Casimir bounds for a Heisenberg magnet on a graph of eleven sites and 16 bonds

Site i has spin sᵢ and spin vector Sᵢ (ħ = 1). Enclose the lowest eigenvalue E₀ of
  (a) H = 2S₁·S₂ + S₁·S₃ + S₁·S₄ + 2S₂·S₅ + S₃·S₆ + S₃·S₇ + S₃·S₈ + S₄·S₆ + S₄·S₇ + S₄·S₈ + 2S₅·S₉ + 2S₅·S₁₀ + 2S₅·S₁₁ + 2S₆·S₁₀ + 2S₇·S₁₁ + 2S₈·S₉, with spin 1 on sites 1, 2, 6, 7, 8, 9, 10 and 11; 1/2 on sites 3, 4 and 5
  (b) H = S₁·S₂ + S₁·S₃ + S₁·S₄ + S₂·S₅ + S₃·S₆ + S₃·S₇ + S₃·S₈ + S₄·S₆ + S₄·S₇ + S₄·S₈ + S₅·S₉ + S₅·S₁₀ + S₅·S₁₁ + S₆·S₁₀ + S₇·S₁₁ + S₈·S₉, with all spins 1
  (c) H = S₁·S₂ + S₁·S₃ + S₁·S₄ + S₂·S₅ + S₃·S₆ + S₃·S₇ + S₃·S₈ + S₄·S₆ + S₄·S₇ + S₄·S₈ + S₅·S₉ + S₅·S₁₀ + S₅·S₁₁ + S₆·S₁₀ + S₇·S₁₁ + S₈·S₉, with all spins 3/2

Bounds are rounded outwards (lower ones down, upper ones up). Percentages come from the rounded numbers as printed.

(a) Giving each term its own lowest eigenvalue, E₀ ≥ −32. Larger blocks can do better, and the addition of angular momenta solves some of them.

If the spins of two groups of sites add up to p ≥ q, the scalar product of their spin vectors is at least −q(p + 1). Allowing stars (a site with some of its neighbours), write H as the sum of the left sides in
  S₁·(S₂ + S₃ + S₄) ≥ −1·3 = −3
  S₂·(S₁ + S₅) ≥ −1·(5/2) = −5/2
  S₅·(S₂ + S₉ + S₁₀ + S₁₁) ≥ −(1/2)·5 = −5/2
  S₆·(S₃ + S₄ + S₁₀) ≥ −3
  S₇·(S₃ + S₄ + S₁₁) ≥ −3
  S₈·(S₃ + S₄ + S₉) ≥ −3
  S₉·(S₅ + S₈) ≥ −5/2
  S₁₀·(S₅ + S₆) ≥ −5/2
  S₁₁·(S₅ + S₇) ≥ −5/2
The shared terms add up: 1 + 1 = 2 for S₁·S₂, S₂·S₅, S₅·S₉, S₅·S₁₀, S₅·S₁₁, S₆·S₁₀, S₇·S₁₁, S₈·S₉. So E₀ ≥ −49/2 = −24.5. Allowing bipartite blocks (two groups with every bond between them) gains nothing.

For an upper bound, take the state with
  S₁₀ and S₅ + S₆ (spin 3/2) coupled to spin 1/2 down, with scalar product −5/2 and ⟨S₅ᶻ⟩ = −5/18, ⟨S₆ᶻ⟩ = −5/9, ⟨S₁₀ᶻ⟩ = 1/3
  S₂ + S₄ (spin 3/2) and S₁ coupled to spin 1/2 up, with scalar product −5/2 and ⟨S₁ᶻ⟩ = −1/3, ⟨S₂ᶻ⟩ = 5/9, ⟨S₄ᶻ⟩ = 5/18
  S₃ + S₉ (spin 3/2) and S₈ coupled to spin 1/2 up, with scalar product −5/2 and ⟨S₃ᶻ⟩ = 5/18, ⟨S₈ᶻ⟩ = −1/3, ⟨S₉ᶻ⟩ = 5/9
  the singlet S₇·S₁₁ = −2
In a group of sites at its largest spin p, Sᵢ acts as sᵢ/p times the group's spin, and an inner bond gives sᵢsⱼ. The moments follow from a rule: if spins p and q are coupled to total spin S with Sᶻ = S, the first has the mean z component [S(S+1) + p(p+1) − q(q+1)]/(2S + 2). A bond between separate factors of the state gives ⟨Sᵢᶻ⟩⟨Sⱼᶻ⟩. This gives ⟨H⟩ = 2·(−5/3) + (−1/3)·(5/18) − 5/6 + 2·(5/9)·(−5/18) + (5/18)·(−5/9) − 5/6 + (5/18)·(−5/9) + (5/18)·(−1/3) + 2·(−5/18)·(5/9) + 2·(−5/6) + 2·(−5/3) + 2·(−2) + 2·(−5/3) = −166/9 ≤ −18.4444.

Hence −24.5 ≤ E₀ ≤ −18.4444, a gap of 33% of the trial energy's depth below the spectrum's mean (at 0).

(b) Term by term, E₀ ≥ −32.

Allowing stars, write H as the sum of the left sides in
  S₁·(S₂ + S₃ + S₄) ≥ −1·4 = −4
  S₅·(S₂ + S₉ + S₁₀ + S₁₁) ≥ −1·5 = −5
  S₆·(S₃ + S₄ + S₁₀) ≥ −4
  S₇·(S₃ + S₄ + S₁₁) ≥ −4
  S₈·(S₃ + S₄ + S₉) ≥ −4
So E₀ ≥ −21. Allowing bipartite blocks gains nothing.

For an upper bound, take the state with
  S₃ + S₄ (spin 2) and S₆ + S₇ + S₈ (spin 3) coupled to spin 1 up, with scalar product −8 and ⟨S₃ᶻ⟩ = ⟨S₄ᶻ⟩ = −1/2, ⟨S₆ᶻ⟩ = ⟨S₇ᶻ⟩ = ⟨S₈ᶻ⟩ = 2/3
  S₅ and S₂ + S₉ + S₁₀ + S₁₁ (spin 4) coupled to spin 3 down, with scalar product −5 and ⟨S₂ᶻ⟩ = ⟨S₉ᶻ⟩ = ⟨S₁₀ᶻ⟩ = ⟨S₁₁ᶻ⟩ = −15/16, ⟨S₅ᶻ⟩ = 3/4
  S₁ᶻ = 1
This gives ⟨H⟩ = −15/16 − 1/2 − 1/2 − 5/4 − 4/3 − 4/3 − 4/3 − 4/3 − 4/3 − 4/3 − 5/4 − 5/4 − 5/4 + (2/3)·(−15/16) + (2/3)·(−15/16) + (2/3)·(−15/16) = −269/16 = −16.8125.

Hence −21 ≤ E₀ ≤ −16.8125, a gap of 25% of the trial energy's depth below the spectrum's mean (at 0).

(c) Term by term, E₀ ≥ −60.

Allowing stars, write H as the sum of the left sides in
  S₁·(S₂ + S₃ + S₄) ≥ −(3/2)·(11/2) = −33/4
  S₅·(S₂ + S₉ + S₁₀ + S₁₁) ≥ −(3/2)·7 = −21/2
  S₆·(S₃ + S₄ + S₁₀) ≥ −33/4
  S₇·(S₃ + S₄ + S₁₁) ≥ −33/4
  S₈·(S₃ + S₄ + S₉) ≥ −33/4
So E₀ ≥ −87/2 = −43.5. Allowing bipartite blocks gains nothing.

For an upper bound, take the state with
  S₂ + S₁₀ + S₁₁ (spin 9/2) and S₅ coupled to spin 3 up, with scalar product −33/4 and ⟨S₂ᶻ⟩ = ⟨S₁₀ᶻ⟩ = ⟨S₁₁ᶻ⟩ = 11/8, ⟨S₅ᶻ⟩ = −9/8
  S₁ᶻ = S₆ᶻ = S₇ᶻ = S₈ᶻ = −3/2, S₃ᶻ = S₄ᶻ = S₉ᶻ = 3/2
This gives ⟨H⟩ = (−3/2)·(11/8) + (−3/2)·(3/2) + (−3/2)·(3/2) − 11/4 + (3/2)·(−3/2) + (3/2)·(−3/2) + (3/2)·(−3/2) + (3/2)·(−3/2) + (3/2)·(−3/2) + (3/2)·(−3/2) + (−9/8)·(3/2) − 11/4 − 11/4 + (−3/2)·(11/8) + (−3/2)·(11/8) + (−3/2)·(3/2) = −291/8 = −36.375.

Hence −43.5 ≤ E₀ ≤ −36.375, a gap of 20% of the trial energy's depth below the spectrum's mean (at 0).